First stop band for sound in a laminate of six layers

Longitudinal waves cross an infinite laminate of period 1, obeying −(p u′)′ = λ w u with λ = (2πν)². Its layers have thicknesses d = 0.05, 0.05, 0.05, 0.15, 0.4 and 0.3, moduli p = 5, 5, 5, 5, 10 and 5, and densities w = 1.5, 12, 2, 1.5, 2 and 8. Bound the frequencies ν₁ and ν₂ at the edges of the first gap.

Bounds are rounded outwards (lower ones down, upper ones up). Percentages come from the printed numbers, and those after “at least” are rounded down.

The edges are the two lowest antiperiodic eigenvalues λⱼ = 1/xⱼ, and by Hadamard's theorem the period's transfer matrix has (2 + tr T)/4 = Π(1 − λxⱼ). A layer with r = d/p, m = wd and φ² = λrm multiplies (u, pu′) by [[cos φ, r sin φ/φ], [−λm sin φ/φ, cos φ]]. The running product T is a power series with exact rational coefficients, shown here cut short and rounded:

through layer | r | m | T₁₁ | T₁₂ | T₂₁ | T₂₂
1 | 0.01 | 0.075 | 1 − 0.000375λ + 2.3438×10⁻⁸λ² | 0.01 − 1.2500×10⁻⁶λ | −0.075λ + 9.3750×10⁻⁶λ² | 1 − 0.000375λ + 2.3438×10⁻⁸λ²
2 | 0.01 | 0.6 | 1 − 0.004125λ + 3.4922×10⁻⁶λ² | 0.02 − 0.000045λ | −0.675λ + 0.0010594λ² | 1 − 0.009375λ + 9.3984×10⁻⁶λ²
3 | 0.01 | 0.1 | 1 − 0.011375λ + 1.7315×10⁻⁵λ² | 0.03 − 0.00015042λ | −0.775λ + 0.0018260λ² | 1 − 0.011875λ + 1.8961×10⁻⁵λ²
4 | 0.03 | 0.225 | 1 − 0.038λ + 0.00013854λ² | 0.06 − 0.00064167λ | −λ + 0.0072542λ² | 1 − 0.022λ + 0.00010238λ²
5 | 0.04 | 0.8 | 1 − 0.094λ + 0.0012927λ² | 0.1 − 0.002695λ | −1.8λ + 0.057921λ² | 1 − 0.086λ + 0.0012664λ²
6 | 0.06 | 2.4 | 1 − 0.274λ + 0.014992λ² | 0.16 − 0.016495λ | −4.2λ + 0.47072λ² | 1 − 0.398λ + 0.020550λ²

The full, unrounded product has
(2 + tr T)/4 ≈ 1 − 0.168 λ + 0.008885583 λ² − 0.0001862074 λ³ + 2.073278×10⁻⁶ λ⁴ − 1.425768×10⁻⁸ λ⁵ + …

The xⱼ are the Green's operator's eigenvalues, all positive, and Newton's identities give its traces sₙ = Σ xⱼⁿ:
s₁ = Σr Σm/4 = 0.16×4.2/4 = 0.168
s₂ ≈ 0.168 s₁ − 0.008885583 × 2 ≈ 0.01045283
s₃ ≈ 0.168 s₂ − 0.008885583 s₁ + 0.0001862074 × 3 ≈ 0.0008219197
s₄ ≈ 0.168 s₃ − 0.008885583 s₂ + 0.0001862074 s₁ − 2.073278×10⁻⁶ × 4 ≈ 6.819275×10⁻⁵
s₅ ≈ 0.168 s₄ − 0.008885583 s₃ + 0.0001862074 s₂ − 2.073278×10⁻⁶ s₁ + 1.425768×10⁻⁸ × 5 ≈ 5.822518×10⁻⁶

Since x₁ ≤ s₁, ν₁ ≥ 0.388 (Lyapunov, Krein). The ratio sₙ/sₙ₋₁ bounds x₁ from below, being a weighted mean of the xⱼ. Likewise the roots of (s₃ − xs₂)(s₅ − xs₄) = (s₄ − xs₃)² are Ritz values, and bound x₁ and x₂ from below. From these s₂ to s₅, x² − 0.129185x + 0.00363415 ≈ 0, so x₁ ≥ 0.087788 and x₂ ≥ 0.0413. Each leaves less of s₅ for the other: x₁⁵ + x₂⁵ ≤ s₅, with x₂ ≤ x₁, gives x₁ ≤ 0.089374 and x₂ ≤ 0.0572. The exact traces confirm all four. Without rounding, in terms of ν = 1/(2π√x), and ending at other traces, against a true gap of about 0.18237 (uncertified, from the roots of 2 + tr T):

last trace | ν₁ | ν₂ | share of the gap proved
1 | ≥ 0.388 | ≥ 0.549 | none
2 | [0.497, 0.639] | ≥ 0.591 | none
3 | [0.520, 0.568] | ≥ 0.603 | 19.2%
4 | [0.528, 0.550] | [0.622, 1.284] | 39.5%
5 | [0.5323, 0.5372] | [0.665, 0.783] | 70.1%
6 | [0.53382, 0.53433] | [0.703, 0.726] | 92.5%
7 | [0.533996, 0.534040] | [0.7142, 0.7178] | 98.8%
8 | [0.5340108, 0.5340145] | [0.71604, 0.71659] | 99.8%
9 | [0.5340120, 0.5340124] | [0.716328, 0.716411] | 99.97%

Nine traces take 64 ms and forbid 0.5340124 < ν < 0.716328, a band 29% as wide as its central frequency. By their upper bounds, the two edges supply at least 52% and 29% of s₁, and 85% and 14% of s₃. The travel time is Σ√(rm) ≈ 0.0274 + 0.0775 + 0.0316 + 0.0822 + 0.179 + 0.379, so Bragg's condition gives ν ≈ 0.644, inside the gap.